Lower bounds from spin-reflection positivity for a C₁₄H₁₄ non-Kekulé diradical with one hexagon in the Pariser–Parr–Pople model

The molecule is C₁₄H₁₄, with the SMILES [CH2]C(=C)C1=C([CH2])C(=C)C(=C)C=C1C=C. Its 14 carbons, numbered in that order, have one π orbital each, and the 14 bonds are 1–2–3, 4–5–6, 7–8, 9–10, 11–12–13–14, 2–4, 4–12, 5–7, 7–9 and 9–11. The Hamiltonian is H = −t Σ hᵢⱼ + U Σ nᵢ↑nᵢ↓ + Σ Vᵢⱼ(nᵢ − 1)(nⱼ − 1), where hᵢⱼ = Σσ (c†ᵢσ cⱼσ + h.c.) hops along a bond. Here t = 2.4 eV and U = 11.26 eV. The geometry is idealized as flat, with bonds of 1.4 Å, regular rings, radial bonds from the rings and 120° angles in the chains; 1–2–4–5 and 4–12–13–14 are trans. The last sum has each pair of atoms once. At r Å apart, Vᵢⱼ is Ohno's form U/√(1 + (Ur/14.4)²) rounded to 0.01 eV, which at the shortest distances gives 7.59 eV at 1.40 Å, 5.25 eV at 2.425 Å and 4.68 eV at 2.80 Å.

E(M) is the lowest energy of this finite lattice model with 14 π electrons and Sᶻ = M, that is, with total spin at least M. We certify these energies and the spin gap.

Bounds are rounded outwards (lower ones down, upper ones up), unless marked ≈. Differences and percentages come from the printed numbers.

Atoms 1, 3, 4, 6, 7, 10, 11 and 13 form one sublattice, against six in the other, and we start from half the difference, M = 1. Exchange particles and holes for the down spins, with a sign on one sublattice. A state becomes a 3003×3003 matrix W, indexed by the occupations a of eight up electrons and b of eight down holes. H acts as L(W) = TW + WT + D∘W, where T is the spinless hopping, ∘ multiplies entries, and D(a, b) = ½Σᵢⱼ Vᵢⱼ(aᵢ − bᵢ)(aⱼ − bⱼ) with Vᵢᵢ = 11.26 eV. Moving one electron from atom 1 to 2 costs D = 11.26 − 7.59 = 3.67 eV. The matrix V has no eigenvalue below 1.54 eV, so the cross term −a·Vb is minus a Gram matrix.

Replacing a Hermitian W by |W| can't raise that term and changes no other, so some lowest state has W₀ ⪰ 0 (Lieb). If W ≻ 0 and L(W) ⪰ eW, then E(1) tr(W₀W) = tr(W₀L(W)) ≥ e tr(W₀W). This matrix form of Barta's bound needs only 3003×3003 factorizations for 9,018,009 amplitudes. The Hückel levels are ±5.799, ±4.325, ±3.839, ±2.993, ±1.863, ±1.068 and 0 (twice) eV. W = 1 has L(W) = 2T, so the lowest eight give e ≈ 2×(−19.887) = −39.774 eV. The best determinant found gives −26.70436 eV and a converged Lanczos vector −28.36098 eV. Errors below are measured from the latter, as shares of the correlation energy between the two, 1.65662 eV.

The matrix exp(−βT) is a projected spin-density-wave state, and multiplying its entries by exp(−gD), a Jastrow factor, keeps it positive (β and g are in 1/eV). With tr W² = 1 and δ = 10⁻⁷ added to the diagonal, the largest e and the Rayleigh quotient bracket E(1) (a dash is below −100):

β | g = 0 | g = 0.05 | g = 0.07
0.5 | [–, −26.5] | [−32.4, −26.9] | [−29.7, −26.8]
1 | [–, −26.2] | [−61, −27.67] | [−44, −27.90]
3 | [–, −25.6] | [–, −27.46] | [–, −27.82]

The best lower bound here, at β = 0.5 and g = 0.07, errs by 81%, and the best upper bound, at β = 1 and g = 0.07, by 28%. The latter state's own lower bound is worse than that of W = 1. Lanczos vectors grown from W = 1 needn't be positive, so δ is tuned for their lower bounds.

steps | least eigenvalue of W | δ | E(1) ≥ | error | E(1) ≤ | error
8 | −0.01 | 0.03 | −30.08 | 104% | −27.045 | 79%
16 | −0.01 | 0.3 | −35.44 | 427% | −28.287 | 4.5%
32 | −6×10⁻⁵ | 0.001 | −32.40 | 244% | −28.36093 | 0.0030%

After 133 Lanczos steps, W's eigenvalues begin 0.885, 0.223, 0.200, 0.164 and 0.139, and 152 of the 3003 are below 10⁻⁷. With δ = 10⁻⁹ it proves −28.36100 ≤ E(1) ≤ −28.36098 eV, in 150 s. Other sectors go the same way.

M | size of W | free electrons | E(M) ≥ | E(M) ≤ | E(M) − E(M − 1)
0 | 3432 | −39.774 | −28.3610 | −28.3609 | –
1 | 3003 | −39.774 | −28.3610 | −28.3609 | [−0.0001, 0.0001]
2 | 2002 | −37.638 | −26.8151 | −26.8150 | [1.5458, 1.5460]
3 | 1001 | −33.912 | −24.2321 | −24.2320 | [2.5829, 2.5831]
4 | 364 | −27.926 | −19.6669 | −19.6668 | [4.5651, 4.5653]
5 | 91 | −20.248 | −14.1655 | −14.1654 | [5.5013, 5.5015]
6 | 14 | −11.598 | −7.7996 | −7.7995 | [6.3658, 6.3660]
7 | 1 | 0.000 | 0.0000 | 0.0000 | [7.7995, 7.7996]

So E(1) belongs to a triplet, no state lies more than 0.0001 eV below it, and the lowest state of higher spin is 1.5458 to 1.5460 eV above it, against 2.136 eV for free electrons.